Spectral gap of a quantum graph with 14 vertices and 17 wires

The wires are AB, BF, BG, CF, CL, EI, EM, FH, HK, JN of length 1; AC, AD, DE, DG, GJ, HI, IJ of length 2. The Hamiltonian is −d²/dx², with ψ continuous and outgoing slopes that add up to zero at each vertex, so λ₁ = 0. Bound the gap λ₂. Then enclose the next levels.

Bounds are rounded outwards (lower ones down, upper ones up). Percentages and ratios come from the printed bounds.

Cutting CL, EM, HK or JN disconnects the graph, so rearrangement compares it only with an interval of the same length 24 (Nicaise): λ₂ ≥ π²/576 ≥ 0.0171.

From above, take ψ linear on each wire, with A = 7, B = 5, C = 11, D = −1, E = −8, F = 7, G = 0, H = 3, I = −7, J = −10, K = 3, L = 12, M = −8, N = −11.

wire | ℓ | ∫ψ′² | ∫ψ | ∫ψ²
AB | 1 | 4 | 6 | 109/3
AC | 2 | 8 | 18 | 494/3
AD | 2 | 32 | 6 | 86/3
BF | 1 | 4 | 6 | 109/3
BG | 1 | 25 | 5/2 | 25/3
CF | 1 | 16 | 9 | 247/3
CL | 1 | 1 | 23/2 | 397/3
DE | 2 | 49/2 | −9 | 146/3
DG | 2 | 1/2 | −1 | 2/3
EI | 1 | 1 | −15/2 | 169/3
EM | 1 | 0 | −8 | 64
FH | 1 | 16 | 5 | 79/3
GJ | 2 | 50 | −10 | 200/3
HI | 2 | 50 | −4 | 74/3
HK | 1 | 0 | 3 | 9
IJ | 2 | 9/2 | −17 | 146
JN | 1 | 1 | −21/2 | 331/3
all | 24 | 475/2 | 0 | 3125/3

Its mean is zero, so λ₂ ≤ (475/2)/(3125/3) = 57/250 ≤ 0.2280.

On all such functions, ∫ψ′² − 0.21∫ψ² has the diagonal (1.65, 2.79, 2.22, 1.08, 2.22, 2.79, 1.65, 2.22, 1.65, 1.65, 0.93, 0.93, 0.93, 0.93) and the off-diagonals −1.035 for ℓ = 1 and −0.57 for ℓ = 2. Of its pivots 1.65, 2.14, 1.96, 0.790, 1.81, 1.38, −0.503, 2.57, 1.39, 2.01, 0.454, 0.536, 0.218, 0.106, one is negative, so these functions' gap exceeds 0.21. The rest of a general ψ vanishes at the vertices, adds its energy without a cross term, and costs at least π²/4. By Cauchy–Schwarz, 1/λ₂ ≤ 1/0.21 + 4/π², so λ₂ ≥ 0.1935. Dividing the wires into equal elements, the same two arguments give:

length | nodes | lower | upper | width/upper | time
1 | 21 | 0.2154 | 0.2203 | 2.2% | 1 ms
1/2 | 45 | 0.2161 | 0.2174 | 0.60% | 2 ms
1/4 | 93 | 0.21629 | 0.21659 | 0.14% | 5 ms
1/8 | 189 | 0.216330 | 0.216405 | 0.035% | 30 ms

On a wire of length ℓ, a solution of energy k² is fixed by its end values, which allows an exact count. The number of levels below k² is Σ⌊kℓ/π⌋ plus the number of negative Gaussian pivots of the vertex matrix with diagonal Σ cot kℓ and off-diagonals −1/sin kℓ.

Here every kℓ is below π, so only the pivots count.

k | pivots, A to N | count
0.46512 | 3.48, 4.55, 4.14, 1.57, 3.74, 2.76, −2.02, 4.76, 2.68, 3.89, 0.861, 1.04, 0.368, 0.00014 | 1
0.46513 | 3.48, 4.55, 4.14, 1.57, 3.74, 2.76, −2.02, 4.76, 2.68, 3.88, 0.861, 1.04, 0.368, −4.5×10⁻⁵ | 2

The count alone gives 0.2163366 ≤ λ₂ ≤ 0.2163460, and its lower bound is 13 times the first one.

The same count encloses the next levels, here beside Friedlander's lower bound (nπ/48)² and the levels ((n − 1)π/24)² of an interval, which are no bound in general.

n | Friedlander | interval | lower | upper
3 | 0.0385 | 0.0685 | 0.3429 | 0.3430
4 | 0.0685 | 0.154 | 0.3606 | 0.3607
5 | 0.107 | 0.274 | 0.6438 | 0.6440
6 | 0.154 | 0.428 | 1.045 | 1.046
7 | 0.209 | 0.617 | 1.183 | 1.184
8 | 0.274 | 0.840 | 1.391 | 1.392
9 | 0.346 | 1.10 | 1.922 | 1.923
10 | 0.428 | 1.39 | 2.467 | 2.468
11 | 0.518 | 1.71 | 2.467 | 2.468
12 | 0.616 | 2.07 | 2.467 | 2.468